Contact forces on a line: energy bounds for AAAABBB with masses 3 : 1

Particles on a continuous line, at zero total momentum, have H = Σpᵢ²/2mᵢ − Σgᵢⱼ δ(xᵢ − xⱼ), with ħ = 1, masses m_A = 3 and m_B = 1, and couplings g_AA = 1, g_AB = 1 and g_BB = 0. Like particles are bosons. Bound the bottom E of the spectrum of AAAABBB, and test its stability.

Bounds given as decimals are rounded outwards (lower ones down, upper ones up), and decimal values of ε down. Percentages come from the printed numbers.

Pairs. If the kinetic energy is shared out as Σaᵢⱼpᵢⱼ², with pᵢⱼ conjugate to xᵢ − xⱼ, each attractive pair contributes at least −g²/4a. With μ the reduced mass, the naive a = 1/(12μ) drops the pairs' overall motion, and Hall and Post's a = (mᵢ + mⱼ)/(2μΣm) does not. Their optimized version also mixes spectators' momenta into each pᵢⱼ (particles are numbered alphabetically). Percentages are gaps to the best upper bound, relative to its size.
The attractive pairs AA and AB get a = (1/18, 1/9) and E ≥ 6 × (−9/2) + 12 × (−9/4) = −54 (159%), or a = (2/15, 8/45) and E ≥ 6 × (−15/8) + 12 × (−45/32) = −225/8 (35%). With p₁₂ = (p₁ − p₂)/2 and p₁₅ = (p₁ − p₅)/2 + (7/26)(p₂ + p₃ + p₄) + (23/78)(p₆ + p₇), the shares can be a = (0.1352, 0.1968), rounded down, and E ≥ −26.34 (26%).

Orderings. Cut space into the orderings of the particles, and split each contact's g into shares y and y′ for the two orderings that meet there. In one ordering, give the particles numbers u that step up by y from left to right. Completing the squares |∂ᵢΨ + 2mᵢuᵢΨ|², with Σmu shifted to 0, absorbs those shares and leaves the energy ε = −2[Σmu² − (Σmu)²/Σm], so E ≥ min ε. One choice is y = g/2. Another is Barta's, 2mᵢuᵢ = −∂ᵢ ln ψ for ψ = exp(−Σκᵢⱼ|xᵢ − xⱼ|) with κ = μg, and then ε is ψ's local energy. Mirror images are counted together.
Here κ = 3/2 (AA), 3/4 (AB) and 0 (BB).
ordering | ε for y = g/2 | 2mu from ψ | its ε
AAAABBB | −15 | −27/4, −15/4, −3/4, 9/4, 3, 3, 3 | −195/8
AAABABB | −337/15 | −27/4, −15/4, −3/4, 3/2, 15/4, 3, 3 | −45/2
AAABBAB | −283/15 | −27/4, −15/4, −3/4, 3/2, 3/2, 21/4, 3 | −171/8
AAABBBA | −15 | −27/4, −15/4, −3/4, 3/2, 3/2, 3/2, 27/4 | −21
AABAABB | −114/5 | −27/4, −15/4, 0, 3/4, 15/4, 3, 3 | −171/8
AABABAB | −149/5 | −27/4, −15/4, 0, 3/4, 3/2, 21/4, 3 | −81/4
AABABBA | −373/15 | −27/4, −15/4, 0, 3/4, 3/2, 3/2, 27/4 | −159/8
AABBAAB | −96/5 | −27/4, −15/4, 0, 0, 9/4, 21/4, 3 | −159/8
AABBABA | −71/3 | −27/4, −15/4, 0, 0, 9/4, 3/2, 27/4 | −39/2
AABBBAA | −15 | −27/4, −15/4, 0, 0, 0, 15/4, 27/4 | −159/8
ABAAABB | −313/15 | −27/4, −3/2, −9/4, 3/4, 15/4, 3, 3 | −21
ABAABAB | −412/15 | −27/4, −3/2, −9/4, 3/4, 3/2, 21/4, 3 | −159/8
ABAABBA | −114/5 | −27/4, −3/2, −9/4, 3/4, 3/2, 3/2, 27/4 | −39/2
ABABAAB | −433/15 | −27/4, −3/2, −9/4, 0, 9/4, 21/4, 3 | −39/2
ABABABA | −34 | −27/4, −3/2, −9/4, 0, 9/4, 3/2, 27/4 | −153/8
ABBAAAB | −277/15 | −27/4, −3/2, −3/2, −3/4, 9/4, 21/4, 3 | −159/8
BAAAABB | −50/3 | −3, −21/4, −9/4, 3/4, 15/4, 3, 3 | −171/8
BAAABAB | −343/15 | −3, −21/4, −9/4, 3/4, 3/2, 21/4, 3 | −81/4
BAABAAB | −24 | −3, −21/4, −9/4, 0, 9/4, 21/4, 3 | −159/8
Halving is limited by ABABABA, where u = (0, 1/2, 1, 3/2, 2, 5/2, 3) and E ≥ −2[203/4 − (45/2)²/15] = −34 (63%). Barta's choice is limited by AAAABBB, and gives E ≥ −195/8 (17%).

Best shares. Maximizing min ε, with y + y′ ≥ g at each contact, is a convex problem, whose solution is rounded here. The last column compares its multipliers with the orderings' probabilities in the best one-term trial state shown below, each rounded so that they add up to 1.
ordering | y | ε | probability
AAAABBB | 0.5, 0.5, 0.5, 0.92, 0, 0 | −20.89 | 0.077 / 0.061
AAABABB | 0.5, 0.5, 0.71, 0.08, 0.708, 0 | −20.90 | 0.064 / 0.056
AAABBAB | 0.5, 0.5, 0.756, 0, 0.292, 0.517 | −20.88 | 0.042 / 0.041
AAABBBA | 0.5, 0.5, 0.803, 0, 0, 0.483 | −20.88 | 0.017 / 0.018
AABAABB | 0.5, 0.51, 0.29, 0.5, 0.739, 0 | −20.88 | 0.064 / 0.060
AABABAB | 0.5, 0.549, 0.244, 0.519, 0.261, 0.539 | −20.88 | 0.042 / 0.044
AABABBA | 0.5, 0.59, 0.197, 0.576, 0, 0.461 | −20.90 | 0.018 / 0.019
AABBAAB | 0.5, 0.582, 0, 0.481, 0.5, 0.568 | −20.90 | 0.038 / 0.041
AABBABA | 0.5, 0.623, 0, 0.424, 0.351, 0.432 | −20.90 | 0.016 / 0.018
AABBBAA | 0.5, 0.649, 0, 0, 0.649, 0.5 | −20.90 | 0.006 / 0.007
ABAAABB | 0.32, 0.49, 0.5, 0.5, 0.764, 0 | −20.89 | 0.079 / 0.077
ABAABAB | 0.353, 0.451, 0.5, 0.553, 0.236, 0.558 | −20.91 | 0.053 / 0.056
ABAABBA | 0.388, 0.41, 0.5, 0.609, 0, 0.442 | −20.88 | 0.022 / 0.025
ABABAAB | 0.376, 0.418, 0.343, 0.447, 0.5, 0.588 | −20.88 | 0.048 / 0.052
ABABABA | 0.412, 0.377, 0.391, 0.391, 0.377, 0.412 | −20.91 | 0.010 / 0.012
ABBAAAB | 0.408, 0, 0.657, 0.5, 0.5, 0.612 | −20.89 | 0.052 / 0.056
BAAAABB | 0.68, 0.5, 0.5, 0.5, 0.805, 0 | −20.89 | 0.177 / 0.173
BAAABAB | 0.647, 0.5, 0.5, 0.601, 0.195, 0.592 | −20.89 | 0.120 / 0.126
BAABAAB | 0.624, 0.5, 0.399, 0.399, 0.5, 0.624 | −20.89 | 0.055 / 0.058
So E ≥ −20.91, and with six decimals in y, E ≥ −20.887 (0.096%, 0.2 s).

Upper bounds. The state exp(−Σ c × gap between neighbours) is continuous if each rate c depends only on the two groups that the gap separates, and an ordering then has weight Π1/c, as does its mirror image.
Barta's ψ has c = 27/4 (A|AAABBB), 3 (B|AAAABB), 21/2 (AA|AABBB), 33/4 (AB|AAABB), 6 (BB|AAAAB), 45/4 (AAA|ABBB), 21/2 (AAB|AABB), 39/4 (ABB|AAAB) and 9 (BBB|AAAA), and the weighted mean of its ε gives E ≤ −20.83. A sum of six such terms gives −20.867 (13 s).

Result. The same method bounds the fragments, whose energies are the break-up thresholds. For the whole cluster, −20.887 ≤ E ≤ −20.867. The thresholds obey E(AAAABB) ≥ −16.302, E(AAAAB) + E(BB) ≥ −11.832, E(AAABBB) ≥ −10.884 and E(AAABB) + E(AB) ≥ −8.551, and the rest are no lower than the last, so AAAABBB is stable by at least 4.5.